Sturmian bounds for H₆⁵⁺ as a piece of the square lattice

Nuclei 1–6, each of charge 1, are fixed in the xy plane at (0,0), (0,1), (1,0), (1,1), (1,2) and (2,1), in units of 3. An electron in ℝ³, at distances r₁, …, r₆ from them, has H = −½Δ − 1/r₁ − … − 1/r₆ in atomic units. We enclose its ground energy E.

Bounds are rounded outwards (lower ones down, upper ones up), and the ratios Mv/v up for E's lower bound and down for its upper one. Gaps and percentages of −E come from the printed bounds.

The point group C₂v makes the sites within {2,3} and {5,6} equivalent. The table gives the distances Rᵢⱼ, the potential of the other charges Zⱼ, and ⟨H⟩ (rounded up) in each nucleus's own 1s orbital. Distances, overlaps and matrices are shown rounded, but used unrounded.
site | to 1 | to 2 | to 3 | to 4 | to 5 | to 6 | Σ Zⱼ/Rᵢⱼ | 1s energy
1 | 0 | 3 | 3 | 4.24 | 6.71 | 6.71 | 1.20 | −1.69
2 | 3 | 0 | 4.24 | 3 | 4.24 | 6 | 1.30 | −1.79
4 | 4.24 | 3 | 3 | 0 | 3 | 3 | 1.57 | −2.05
5 | 6.71 | 4.24 | 6 | 3 | 0 | 4.24 | 1.12 | −1.61
Site 4 gives E ≤ −2.05, and merging all 6 units of charge gives E ≥ −18.

In the inner product of −½Δ + k²/2, k/rᵢ = Σₙ Pᵢₙ/n, where Pᵢₙ projects on the n² Sturmians of shell n about site i (hydrogen orbitals, all with exponent k). So H ≥ −k²/2 exactly when K = Σ ZᵢPᵢₙ/n is at most k (Birman–Schwinger). Past shell N, replacing 1/n by 1/(N+1) raises K and gives a lower bound on E, while replacing it by 0 gives an upper bound. As Σₙ Pᵢₙ = 1, either leaves a finite matrix.

For N = 1, K ≤ 3 + ½Σ ZᵢPᵢ₁, and that sum's nonzero eigenvalues are those of Mᵢⱼ = S(Rᵢⱼ)Zⱼ, with the overlap S(R) = (1+kR)e^(−kR). For a positive v, the top one lies between the least and greatest (Mv)ᵢ/vᵢ (Collatz–Wielandt). At k = 3.55, S(3) = 0.00028 and the rest are under 0.0005. With v = 1 the greatest ratio is 1.002. So K ≤ 3 + 1.002/2 ≤ 3.55, and E ≥ −6.30125.
For the upper bound, K ≥ Σ ZᵢPᵢ₁. At k = 1.25, S(3) = 0.112, S(4.24) = 0.031, S(6) = 0.0047 and S(6.71) = 0.0021. Here are M, with its columns summed over equivalent sites, and a v:
M | 1 | 2,3 | 4 | 5,6 | v | Mv/v
1 | 1 | 0.223 | 0.031 | 0.004 | 3 | 1.268
2 | 0.112 | 1.031 | 0.112 | 0.036 | 3 | 1.316
4 | 0.031 | 0.223 | 1 | 0.223 | 4 | 1.302
5 | 0.002 | 0.036 | 0.112 | 1.031 | 2 | 1.312
So K reaches 1.268 ≥ 1.25, and E ≤ −0.78125.

More shells, with k tuned, give these bounds in interval arithmetic. Only functions invariant under C₂v are needed, as the ground state is positive.
N | functions | tail 6/(N+1) | lower | upper | gap/(−E) | time
1 | 4 | 3 | −6.13 | −0.81 | 253% | 20 ms
2 | 14 | 2 | −3.57 | −1.11 | 117% | 20 ms
3 | 34 | 3/2 | −2.61 | −1.46 | 55% | 10 ms
4 | 66 | 6/5 | −2.27 | −1.75 | 25% | 20 ms
6 | 180 | 6/7 | −2.138 | −2.047 | 4.3% | 50 ms
8 | 380 | 2/3 | −2.118 | −2.084 | 1.6% | 0.1 s
12 | 1134 | 6/13 | −2.1087 | −2.0993 | 0.45% | 1.4 s
14 | 1736 | 2/5 | −2.1074 | −2.1013 | 0.29% | 5.1 s
From N = 8 to 14 the gap falls like N^−3.1. The upper bound passes site 4's −2.05 by N = 8. An uncertified Ritz calculation in 294 Gaussians gives −2.1050.

A cut only misprices the weight beyond it. Here, uncertified, are the N = 14 trial state's weights ⟨Pᵢₙ⟩ in percent, the Gaussians' ⟨1/rᵢ⟩ = −∂E/∂Zᵢ, and the same derivative of the N = 2 lower bound.
site | n=1 | 2 | 3 | 4 | 5 | 6 | 7 | n>7 | ⟨1/rᵢ⟩ | at N=2
1 | 1.6 | 3.9 | 10.8 | 21.0 | 24.9 | 18.4 | 9.4 | 10.0 | 0.286 | 1.12
2 | 6.2 | 10.9 | 21.3 | 29.6 | 20.5 | 5.6 | 1.7 | 4.2 | 0.400 | 1.20
4 | 49.4 | 28.7 | 12.2 | 5.7 | 2.5 | 0.4 | 0.4 | 0.7 | 0.884 | 1.52
5 | 1.4 | 4.4 | 14.4 | 28.9 | 28.1 | 12.3 | 3.8 | 6.7 | 0.307 | 0.999
So ⟨−½Δ⟩ ≈ −2.105 + 0.286 + 2×0.400 + 0.884 + 2×0.307 ≈ 0.48. Cutting only some sites from 8 shells to 2 drops the lower bound from −2.118 to −2.522 for {5,6} (19% of −E), −2.423 for {2,3} (15%), −2.317 for {1} (9.5%) and −2.149 for {4} (1.5%).

Changing the charge of {4}, at N = 8:
charge | E
0.25 | [−1.713, −1.668]
0.5 | [−1.810, −1.772]
0.75 | [−1.934, −1.903]
1 | [−2.118, −2.084]
1.25 | [−2.392, −2.328]
1.5 | [−2.76, −2.63]
E is concave in it, with slope −⟨1/r₄⟩. So the chords from 1 to 0.75 and 1.25 prove 0.60 ≤ ⟨1/r₄⟩ ≤ 1.24.